A pseudospin-9/2 Bose gas with collision energies 0, 7, 7, 8, 8: bounds for all particle numbers

N bosons share the 10 states of a pseudospin f = 9/2, such as the lowest Landau level of a sphere with 9 vortices. With n_F the number of pairs of total spin F = 1, 3, 5, 7, 9,
H = 7 n₃ + 7 n₅ + 8 n₇ + 8 n₉.
Bound the ground-state energy E_N for every N, and the energy per pair e = lim 2E_N/N².

Bounds are rounded outwards (lower ones down, upper ones up). Pair fractions are rounded to sum to 1.

The energy per pair is linear in the fractions x_F of pairs with each F, and any condensate bounds it from above. In one Zeeman state the x_F are squared Clebsch–Gordan coefficients, and the energies are about 8 for |9/2⟩, 8 for |7/2⟩, 7.677 for |5/2⟩, 7.587 for |3/2⟩ and 6.494 for |1/2⟩. The lowest has x = (5/33, 20/143, 2/13, 1400/7293, 882/2431). Among all superpositions of two Zeeman states, the following have the two lowest interior minima. The state √p |9/2⟩ + √(1 − p) |−9/2⟩ has 8 p² + 8 (1 − p)² + (464/65) p(1 − p), which is 376/65 ≤ 5.785 at p = 1/2. The state √p |3/2⟩ + √(1 − p) |−1/2⟩ has (1085/143) p² + (2786/429) (1 − p)² + (7798/715) p(1 − p), which is 611503/99385 ≤ 6.153 at p = 319/973. A search over all 10 amplitudes finds nothing below the best of these, so e ≤ 5.785, with x ≈ (0.245, 0.206, 0.046, 0.003, 0.500).

For k = 1, …, 9, the rank-k multipole's square, N + 2 Σ R_k(F) n_F with the 6j symbol R_k(F) = 10{9/2 9/2 F; 9/2 9/2 k}, isn't negative. So G_k = Σ R_k(F) x_F ≥ −1/(N − 1), which tends to 0. Minimizing over the x_F under such conditions bounds e from below. Start from e ≥ 0 at x₁ = 1, and each time impose the violated one that gains most. Only the closest runners-up are named, and bounds come from the unrounded minima.
1. G₃ = (−4550 x₁ + 555 x₃ + 2709 x₅ − 1568 x₇ + 1764 x₉)/6006 is −25/33 there. Imposing G₃ ≥ 0 gives e ≥ 4.387, at x₁ ≈ 0.3732 and x₅ ≈ 0.6268. In its place, G₁ (which was −0.96) would give 4.318, G₈ (which was −0.45) would give 3.370 and G₅ (which was −0.39) would give 3.263.
2. G₅ = (−338 x₁ + 387 x₃ − 339 x₅ + 376 x₇ + 36 x₉)/858 is −0.395 there. Imposing G₅ ≥ 0 gives e ≥ 5.356, at x₁ ≈ 0.2347, x₃ ≈ 0.4666 and x₅ ≈ 0.2987. In its place, G₁ (which was −0.61) would give 5.287 and G₈ (which was −0.021) would give 4.481.
3. G₁ = (−95 x₁ − 75 x₃ − 39 x₅ + 13 x₇ + 81 x₉)/99 is −0.696 there. Imposing G₁ ≥ 0 gives e ≥ 5.777, at x₁ ≈ 0.247, x₃ ≈ 0.207, x₅ ≈ 0.044 and x₉ ≈ 0.502. In its place, G₄ (which was −0.055) would give 5.484.
4. G₇ = (5746 x₁ − 11424 x₃ + 19176 x₅ + 4603 x₇ + 81 x₉)/43758 is −0.0014 there. Imposing G₇ ≥ 0 gives e ≥ 5.784, at x₁ ≈ 0.245, x₃ ≈ 0.206, x₅ ≈ 0.046, x₇ ≈ 0.003 and x₉ ≈ 0.500.
All 9 now hold. As Σ x_F = 1,
7 x₃ + 7 x₅ + 8 x₇ + 8 x₉ = 376/65 + (2289/550) G₃ + (159/26) G₅ + (289/325) G₁ + (3434/715) G₇,
so for every N, (376/65) N(N − 1) − (1038/65) N ≤ 2E_N ≤ (376/65) N(N − 1).

The two sides meet: e = 376/65, against a mean of 398/55 over all pair states. So the condensate √(1/2) |9/2⟩ + √(1/2) |−9/2⟩ is a global minimum, and any other also has G₁ = G₃ = G₅ = G₇ = 0. Unrounded, the best condensate has, for k ≤ 8, G₁ = 0, G₂ ≈ 0.55, G₃ = 0, G₄ ≈ 0.13, G₅ = 0, G₆ ≈ 0.010, G₇ = 0, G₈ ≈ 0.00021.

At finite N, the bounds on E_N are:
N | ≥ (same certificate) | ≥ (linear program at this N) | ≤ (diagonalization) | ≤ (condensate)
5 | 17.9 | 36.4 | 45.4 | 57.9
6 | 38.8 | 60.5 | 69.2 | 86.8
8 | 98.0 | 126.9 | 137.8 | 162.0
9 | 136.3 | 168.8 | 184.2 | 208.3
12 | 285.9 | 329.0 | 346.3 | 381.8